He⁺ in a hard sphere with a cubic field and a magnetic field

In atomic units and without spin, H = ½(p + A)² − 2/r + 10(x⁴ + y⁴ + z⁴ − 3x²y² − 3y²z² − 3z²x²), with A = 2(−y, x, 0), in the continuum ball r < 1, with ψ = 0 at its wall. Enclose E, the lowest level with L_z ≡ 2 mod 4 and odd parity in z. Levels are counted within that sector.

Bounds are rounded outwards (lower ones and floors down, upper ones up). Gaps come from the printed numbers.

Split off U = 10(x⁴ + y⁴ + z⁴ − 3x²y² − 3y²z² − 3z²x²) + 2(x² + y²), which is at least −20/3 in the ball. The rest, including 2L_z, separates, and local energies bound its first levels:
level | orbital (m) | at least | with U = −20/3
1 | 4f (−2) | 17.36 | 10.69
2 | 4f (2) | 25.36 | 18.69
3 | 6h (−2) | 36.98 | 30.31

Try f = r³(1 − r)Y(3, −2), where Y(ℓ, m) are normalized spherical harmonics with Condon–Shortley signs.
  (x⁴ + y⁴ + z⁴ − 3x²y² − 3y²z² − 3z²x²)Y(3, −2) = r⁴[(5/33)Y(3, 2) − (7/33)Y(3, −2) − (10√11/429)Y(5, 2) − (10√11/429)Y(5, −2) + (0.014274)Y(7, 2) + (0.19984)Y(7, −2) + (5√858/858)Y(7, −6)], and ⟨r⁴⟩ = 33/91.
  (x² + y²)Y(3, −2) = r²[(2/3)Y(3, −2) − (2√11/33)Y(5, −2)], and ⟨r²⟩ = 15/26.
With ⟨½p²⟩ = 55/2 and ⟨1/r⟩ = 11/8, E ≤ 27.5 − 2.75 − 4 − 10/13 + 10/13 ≤ 20.75, and the variance is 381.3. Temple's bound E ≥ ⟨H⟩ − variance/(ρ − ⟨H⟩) needs a floor ρ under level 2 but above ⟨H⟩, and 18.69 is too low.

To raise it, replace U by sU − (20/3)(1 − s), so that every level rises with s. A floor ρ for one level then stays valid at larger s. There, each negative root of (H − ρ)v = μ(H − ρ)²v in a basis gives a floor ρ + 1/μ for one of the levels below (Lehmann). With 200 polynomials, and each s chosen beforehand from their Ritz values:
s | floor used | new floors, from level 1 | seconds, given the matrices
1 | 30.31 for level 3 | 17.41, 25.44 | 0.01
With ρ = 25.44 as the floor for level 2, the single function f gives about 20.750 − 381.3/4.69, so E ≥ −61. Two orthogonal functions, each normalized, do better:
function | row of H | row of H² | coefficient
r³(1 − r)Y(3, −2) | 20.7500, 11.7980 | 811.879, 1927.014 | 20
r³(1 − r)(r − 3/4)Y(3, −2) | 11.7980, 59.8971 | 1927.014, 7691.884 | −5
That mixture has ⟨H⟩ ≈ 7437.8275/425 ≈ 17.5008, ⟨H²⟩ ≈ 131645.9/425 ≈ 309.755 and variance 3.48, so 17.06 ≤ E ≤ 17.51.

Lehmann's lower bound is Temple's for the best mixture. Here it and Ritz's upper bound use polynomials in r, x, y and z that vanish at the wall, and Δ ≈ 8.04 is the distance to level 2.
degree | functions | Lehmann from 18.69 | Lehmann from 25.44 | Ritz | gap/Δ | seconds, given the matrices
4 | 2 | no bound | −60 | 21 | 10 | 0.003
5 | 4 | 15.0 | 17.11 | 17.45 | 0.042 | 0.003
6 | 8 | 15.8 | 17.19 | 17.44 | 0.031 | 0.003
7 | 12 | 16.88 | 17.342 | 17.427 | 0.011 | 0.003
8 | 20 | 17.04 | 17.361 | 17.417 | 0.0070 | 0.004
10 | 40 | 17.4094 | 17.41094 | 17.41123 | 3.6e-5 | 0.004
12 | 70 | 17.41091 | 17.411167 | 17.411214 | 5.8e-6 | 0.006
14 | 112 | 17.41121119 | 17.411211705 | 17.411211802 | 1.2e-8 | 0.009

The best function has ⟨x⁴ + y⁴ + z⁴ − 3x²y² − 3y²z² − 3z²x²⟩ ≈ −0.0637 (f has −0.0769) and ⟨x² + y²⟩ ≈ 0.317 (f has 0.385), and its largest weights are 0.9968 on Y(3, −2), 0.0023 on Y(3, 2), 4.1e-4 on Y(5, −2), 1.9e-4 on Y(7, −6) and 1.8e-4 on Y(7, −2) (uncertified).

Scaling the applied fields:
factor | steps in s | level 2's floor before | after | lower | upper
0.1 | 1 | 21.09 | 21.72 | 20.9176 | 20.9177
0.3 | 1 | 20.56 | 22.46 | 20.0529 | 20.0530
0.7 | 1 | 19.49 | 24.09 | 18.4705 | 18.4706
1 | 1 | 18.69 | 25.44 | 17.4112 | 17.4113
1.3 | 1 | 17.89 | 26.45 | 16.4593 | 16.4594